Bottom of the lowest band, from local energies, in a hexagonal lattice with plane group p6

A particle in the infinite continuum has H = −∇² + V, where

V = 0.3 C₁ − 0.1 C₂ + 0.1 C₃
C₁ = cos x + cos y + cos(x − y)
C₂ = cos(2x − y) + cos(x − 2y) + cos(x + y)
C₃ = cos(3x − y) + cos(2x − 3y) + cos(x + 2y)

The coordinates are the phases bᵢ·r of the cell's reciprocal basis, so ∇² = ∂x² + ∂x∂y + ∂y², with energies in units of ħ²b₁²/2m. Reciprocal vectors G = (h, j) have integer entries, and |G|² = h² + hj + j². Bound the least energy E₀, which is measured from V's mean.

Bounds are rounded outwards (lower ones down, upper ones up). Percentages come from the printed numbers.

Term by term V ≥ −(0.3×3 + 0.1×3 + 0.1×3) = −1.5, and subdividing the cell proves V ≥ v = −0.901. To improve on E₀ ≥ −0.901, write H = (∇ + ∇S)†·(∇ + ∇S) + ε, with S real and periodic. Here ε = V + ∇²S − |∇S|² is the local energy of exp(−S). The first term is nonnegative and annihilates exp(−S), so min ε ≤ E₀ ≤ max ε (Barta).

Build S from C₁, C₂ and C₃. Each symmetrized wave C below has −∇²C = tC, so its coefficient in ∇Cᵢ·∇Cⱼ is that in CᵢCⱼ times (tᵢ + tⱼ − t)/2.

wave | t | size at most
C₁ | 1 | 3
C₂ | 3 | 3
C₃ | 7 | 3
C₄ = cos 2x + cos 2y + cos(2x − 2y) | 4 | 3
C₅ = cos(3x − 2y) + cos(2x + y) + cos(x − 3y) | 7 | 3
C₆ = cos 3x + cos 3y + cos(3x − 3y) | 9 | 3
C₇ = cos(4x − 2y) + cos(2x − 4y) + cos(2x + 2y) | 12 | 3
C₈ = cos(4x − y) + cos(3x − 4y) + cos(x + 3y) | 13 | 3
C₉ = cos(4x − 3y) + cos(3x + y) + cos(x − 4y) | 13 | 3
C₁₀ = cos 4x + cos 4y + cos(4x − 4y) | 16 | 3
C₁₁ = cos(5x − 2y) + cos(3x − 5y) + cos(2x + 3y) | 19 | 3
C₁₂ = cos(5x − 4y) + cos(4x + y) + cos(x − 5y) | 21 | 3
C₁₃ = cos(6x − 2y) + cos(4x − 6y) + cos(2x + 4y) | 28 | 3

C₁² = 3/2 + C₁ + C₂ + (1/2) C₄, so |∇C₁|² = 3/2 + (1/2) C₁ − (1/2) C₂ − (1/2) C₄
C₁C₂ = C₁ + C₄ + (1/2) C₃ + (1/2) C₅, so ∇C₁·∇C₂ = (3/2) C₁ − (3/4) C₃ − (3/4) C₅
C₁C₃ = (1/2) C₂ + (1/2) C₄ + (1/2) C₅ + (1/2) C₆ + (1/2) C₇ + (1/2) C₈, so ∇C₁·∇C₃ = (5/4) C₂ + C₄ + (1/4) C₅ − (1/4) C₆ − C₇ − (5/4) C₈
C₂² = 3/2 + C₂ + C₆ + (1/2) C₇, so |∇C₂|² = 9/2 + (3/2) C₂ − (3/2) C₆ − (3/2) C₇
C₂C₃ = (1/2) C₁ + (1/2) C₄ + (1/2) C₅ + (1/2) C₉ + (1/2) C₁₀ + (1/2) C₁₁, so ∇C₂·∇C₃ = (9/4) C₁ + (3/2) C₄ + (3/4) C₅ − (3/4) C₉ − (3/2) C₁₀ − (9/4) C₁₁
C₃² = 3/2 + C₃ + C₁₂ + (1/2) C₁₃, so |∇C₃|² = 21/2 + (7/2) C₃ − (7/2) C₁₂ − (7/2) C₁₃

For S = s₁C₁ + s₂C₂ + s₃C₃, ε has mean −1.5 s₁² − 4.5 s₂² − 10.5 s₃², and its terms include C₁ times 0.3 − s₁ − 0.5 s₁² − 3 s₁s₂ − 4.5 s₂s₃, C₂ times −0.1 − 3 s₂ + 0.5 s₁² − 2.5 s₁s₃ − 1.5 s₂² and C₃ times 0.1 − 7 s₃ + 1.5 s₁s₂ − 3.5 s₃².

The coefficients 0.3, −1/30 and 1/70 would make ∇²S cancel V. Tuned for a term-by-term estimate, S = 0.28 C₁ − 0.023 C₂ + 0.013 C₃ gives
ε = −0.121755 + 0.0014655 C₁ − 0.0016935 C₂ − 0.0012515 C₃ + 0.032817 C₄ − 0.0110315 C₅ + 0.0026135 C₆ + 0.0080735 C₇ + 0.0091 C₈ − 0.0004485 C₉ − 0.000897 C₁₀ − 0.0013455 C₁₁ + 0.0005915 C₁₂ + 0.0005915 C₁₃.
The waves add up to at most 0.2158 in size, so E₀ ≥ −0.338.

Tuned for the true minimum, S = 0.28 C₁ − 0.021 C₂ + 0.011 C₃ gives
ε = −0.120855 − 0.0005205 C₁ − 0.0061615 C₂ + 0.0137565 C₃ + 0.033733 C₄ − 0.0100135 C₅ + 0.0022015 C₆ + 0.0068215 C₇ + 0.0077 C₈ − 0.0003465 C₉ − 0.000693 C₁₀ − 0.0010395 C₁₁ + 0.0004235 C₁₂ + 0.0004235 C₁₃.
At (π, π/2), ε ≈ −0.177, and subdivision proves −0.183 ≤ ε ≤ 0.02 everywhere.

Since min ε is concave in S, it can be maximized numerically, and then proved by subdivision. The listed waves join S in order of their terms' sizes in the last ε above. The shortfall is measured from the upper end of −0.1218539 ≤ E₀ ≤ −0.1218538, which Ritz's method and a Schur complement give in 453 fully symmetric functions (the ground state is positive, so it has that symmetry).

waves in S | rounded coefficients of C₁, C₂, C₃ | E₀ ≥ | relative shortfall | time
C₁, C₂ and C₃ | 0.28, −0.021, 0.011 | −0.181 | 49% | 37 ms
+ C₄, C₅ | 0.27, −0.027, 0.011 | −0.139 | 14% | 74 ms
+ C₆, C₇, C₈ | 0.28, −0.025, 0.013 | −0.1269 | 4.1% | 0.1 s
+ C₉, C₁₀, C₁₁, C₁₂, C₁₃ | 0.28, −0.025, 0.013 | −0.1239 | 1.7% | 0.2 s
+ 13 more from the previous row's ε | 0.28, −0.025, 0.013 | −0.121896 | 0.035% | 0.9 s

Second-order perturbation theory gives −0.3²×(3/2)/1 − 0.1²×(3/2)/3 − 0.1²×(3/2)/7 ≈ −0.1421, which is provably too low, by about 17% of |E₀|.

Scale V by λ, and compare the first row's bound and relative shortfall with those of the Schur complement on the 6 functions of least t, which lowers λV among the rest to a floor proved afresh for each λ. Barta's bounds use the unrounded coefficients.

λ | E₀ at most | floor of λV | rounded coefficients in S | Barta | Schur
0.25 | −0.008609299 | −0.226 | 0.075, −0.0073, 0.0033 | −0.01322 (54%) | −0.008609314 (0.00017%)
1 | −0.1218538 | −0.901 | 0.28, −0.021, 0.011 | −0.181 (49%) | −0.121867 (0.011%)
4 | −1.2581 | −3.61 | 0.32, −0.16, 0.034 | −1.57 (25%) | −1.2662 (0.64%)
16 | −8.84 | −14.5 | 0.34, −0.46, 0.081 | −9.35 (5.8%) | −10.47 (18%)

Barta's bound is the higher only at λ = 16.